Weighted clusters for a compass–Heisenberg-type model on the triangular kagome lattice, K = (−1, −1), J = 1

Spins 1/2 with Pauli matrices σ = (X, Y, Z) sit on the infinite triangular kagome lattice (a kagome lattice with a small triangle set into each triangle). Its 2D cell has nine sites (A1 to A3, B1 to B6), and B3(0,1) is B3 shifted by (0,1) cells. Each cell's 18 bonds form two symmetry classes:
class 1, K₁ = −1: x-bonds A1–B3(0,1), A1–B6(0,1), A2–B3, A2–B4, A3–B4(1,0), A3–B6(1,0); y-bonds A1–B1, A1–B2, A2–B1, A2–B5, A3–B2, A3–B5 (making a connected net)
class 2, K₂ = −1: x-bonds B1–B2, B1–B5, B2–B5; y-bonds B3–B4, B3–B6, B4–B6 (making triangles)
H = Σ K σᵞᵢσᵞⱼ + J Σ σᵢ·σⱼ counts each bond once, with J = 1. Here γ is the bond's own axis. Bound the ground-state energy per site, e.

Bounds are rounded outwards (lower ones down, upper ones up). Unless stated otherwise, gaps and percentages come from the printed numbers.

Let k₁, k₂ be the means of ⟨σᵞσᵞ⟩ over each class and c₁, c₂ those of ⟨σ·σ⟩ over each class. Then e = −(4/3)k₁ − (2/3)k₂ + (4/3)c₁ + (2/3)c₂. A symmetry that permutes the bonds' axes permutes X, Y and Z with them, by a rotation that includes time reversal if the permutation is odd. One bond is diagonal in Bell states, with levels −2, 2, 0, 0. Term by term, e ≥ −2 × 2 = −4.0000.

Any state bounds e from above. These repeat a unit along the given cell vectors, perhaps with commuting or disjoint gates on top, so that interval arithmetic can evaluate them on the infinite lattice.
optimized unit | repeated by | e ≤
nine unentangled spins | (1,0) (0,1) | −0.9570
nine spins with 18 commuting gates exp(−iθSᶻSᶻ), one a bond, in local axes | (1,0) (0,1) | −1.1526
one 15-site and one 12-site cluster | (1,0) (1,−3) | −1.2072
one 15-site and one 12-site cluster joined by two 4-site, one 3-site and one 2-site gate | (1,0) (1,−3) | −1.2348

For Anderson's cluster bound, spread one cell's total couplings, −12 for k₁, −6 for k₂, 12 for c₁ and 6 for c₂, over the matching terms in a cluster, to make an operator W. Averaged over its symmetry copies, ⟨W⟩ = 9e in the ground state, so e ≥ λ/9 for its lowest eigenvalue λ. The weights can be tuned, and other terms added with weights that cancel over equivalent places, since neither changes that average. These are six of 48 clusters tried with tuned weights, each the best trade-off of bound and simplicity in its size range, except II, picked as a weaker contrast:
I, A1 with its four neighbours: A1, B1, B2, B3(0,1), B6(0,1)
II, a class-2 triangle with its three neighbours: B1, B2, B5, A1, A2, A3
III, A1 with its four neighbours and two further sites: A1, B1, B2, B3(0,1), B6(0,1), B4(0,1), A2(0,1)
IV, B1 with its four neighbours and four further sites: B1, B2, B5, A3, B4(1,0), B6(1,0), B3(1,0), A1, A2
V, A1 with its four neighbours and six further sites: A1, B1, B2, B3(0,1), B6(0,1), B5, B4(0,1), A2, A3, A2(0,1), A3(−1,1)
VI, a class-2 triangle with its three neighbours and six further sites: B1, B2, B5, A1, A2, A3, B3, B4, B3(0,1), B4(1,0), B6(1,0), B6(0,1)

The table has certified lower bounds on e, with the number of free weights in brackets. The gap is from a row's best bound to the best trial state's energy, relative to that energy's magnitude, 1.2348.
cluster | sites | bonds by class | equal weights | tuned weights | added pair terms | added four-site terms | gap | seconds
I | 5 | 4+2 | −1.4980 | none free | none free | none free | 21% | <0.1
II | 6 | 6+3 | −1.6144 | none free | none free | none free | 31% | 0.1
III | 7 | 6+4 | −1.5693 | −1.3764 (16) | −1.3354 (46) | not run | 8.1% | 0.5
IV | 9 | 8+6 | −1.6778 | −1.3498 (12) | −1.3137 (39) | not run | 6.4% | 2
V | 11 | 12+6 | −1.4662 | −1.3324 (6) | −1.3005 (18) | not run | 5.3% | 3
VI | 12 | 12+6 | −1.4739 | −1.3158 (4) | −1.2933 (10) | not run | 4.7% | 3
On VI, tuned weights close 66% of the gap from −1.4739 and added pair terms 9.4%. The 5 sites of I beat the 6 of II by 0.1164.

Number the sites of VI from 1 to 12. Each row's terms share its weight evenly.
for | terms | equal weight | mean in a ground state of that W | tuned weight
k₁ | 1–4, 1–5, 2–4, 2–6, 3–5, 3–6 | −6 | −0.369 | −10.025
k₁ | 4–9, 4–12, 5–7, 5–8, 6–10, 6–11 | −6 | 0.000 | −1.975
k₂ | 1–2, 1–3, 2–3 | −3 | 0.716 | −5.413
k₂ | 7–8, 9–12, 10–11 | −3 | −1.000 | −0.587
c₁ | 1–4, 1–5, 2–4, 2–6, 3–5, 3–6 | 6 | −1.633 | 8.456
c₁ | 4–9, 4–12, 5–7, 5–8, 6–10, 6–11 | 6 | 0.000 | 3.544
c₂ | 1–2, 1–3, 2–3 | 3 | 0.822 | 5.141
c₂ | 7–8, 9–12, 10–11 | 3 | −3.000 | 0.859
Equal weights let c₂ be −3.000 on 7–8 but 0.822 on the equivalent 1–2. Tuning gives these two terms the weights 0.29 and 1.7, and both means become −0.301 in a mixture of the tuned W's lowest states. With these rounded weights, interval Cholesky factorization proves W ≥ −11.8423, so e ≥ −1.3159. The table's −1.3158 comes from a separate certificate, with the weights tuned to seven decimals.

That optimum still tells apart operators that the lattice makes equivalent. Added terms equalize the sets (a), (b) and (c) in turn, each the best of up to four tried, using three of the six further free weights.
set | added terms | mean just before its turn | weight
(a) | X₁X₄, X₂X₄, X₁X₅, X₃X₅, X₂X₆, X₃X₆ | −0.474 | −1.66
(a) | Y₄Y₉, Y₄Y₁₂, Y₅Y₇, Y₅Y₈, Y₆Y₁₀, Y₆Y₁₁ | −0.368 | 1.66
(b) | Z₁Z₂, Z₁Z₃, Z₂Z₃ | −0.214 | −0.77
(b) | Z₇Z₈, Z₉Z₁₂, Z₁₀Z₁₁ | −0.165 | 0.77
(c) | X₁X₇, X₁X₉, X₂X₁₁, X₂X₁₂, X₃X₈, X₃X₁₀ | 0.027 | −0.29
(c) | Y₁Y₇, Y₁Y₉, Y₂Y₁₁, Y₂Y₁₂, Y₃Y₈, Y₃Y₁₀ | 0.075 | 0.29
The eight earlier weights are now −8.57, −3.43, −6.9, 0.9, 8.79, 3.21, 5.99, 0.01. With this rounding, W ≥ −11.6624, so e ≥ −1.2959, a gain of 0.02. With unrounded weights, the three steps bring 88%, 9% and 3% of the gain. The table's −1.2933 comes from a separate certificate, with all ten free weights tuned to seven decimals.

The best lower bound is the table's entry for VI with added pair terms, whose certificate isn't printed. So −1.2933 ≤ e ≤ −1.2348, which is 0.2778 to 0.3363 below the unentangled state's −0.9570. Diagonalizing 9 sites with periods (1,0) (0,1) gives an uncertified −1.2574.
uncertified mean | optimum of cluster VI | best trial state | difference × coefficient in e
k₁ | −0.2686 | −0.2381 | −0.0407
k₂ | −0.0407 | 0.0525 | −0.0621
c₁ | −1.0059 | −0.9622 | 0.0583
c₂ | −0.5061 | −0.3517 | 0.1029
The last column adds up to 0.0584, which differs from cluster VI's gap of 0.0585 owing to rounding.

Retuning cluster V, without added terms, at other values of J gives these bounds, beside its uncertified means:
J | e ≥ | k₁ | k₂ | c₁ | c₂
0.25 | −0.9628 | 0.49 | 0.73 | 0.05 | 0.98
0.5 | −0.8693 | 0.19 | 0.93 | −0.49 | 1.00
0.75 | −1.0141 | −0.14 | 0.71 | −1.05 | 0.64
1.25 | −1.7465 | −0.30 | −0.07 | −1.05 | −0.53
1.5 | −2.1955 | −0.30 | −0.23 | −0.97 | −0.81
2 | −3.1212 | −0.29 | −0.31 | −0.92 | −0.95
Used as a trial state at another J, the original ground state has energy e + ((4/3)c₁ + (2/3)c₂)(J − 1), which can't be below that row's bound. Since e ≤ −1.2348, J = 2 gives (4/3)c₁ + (2/3)c₂ ≥ (−3.1212 + 1.2348)/1 ≥ −1.887 and J = 0.75 gives (4/3)c₁ + (2/3)c₂ ≤ (−1.0141 + 1.2348)/(−0.25) ≤ −0.882.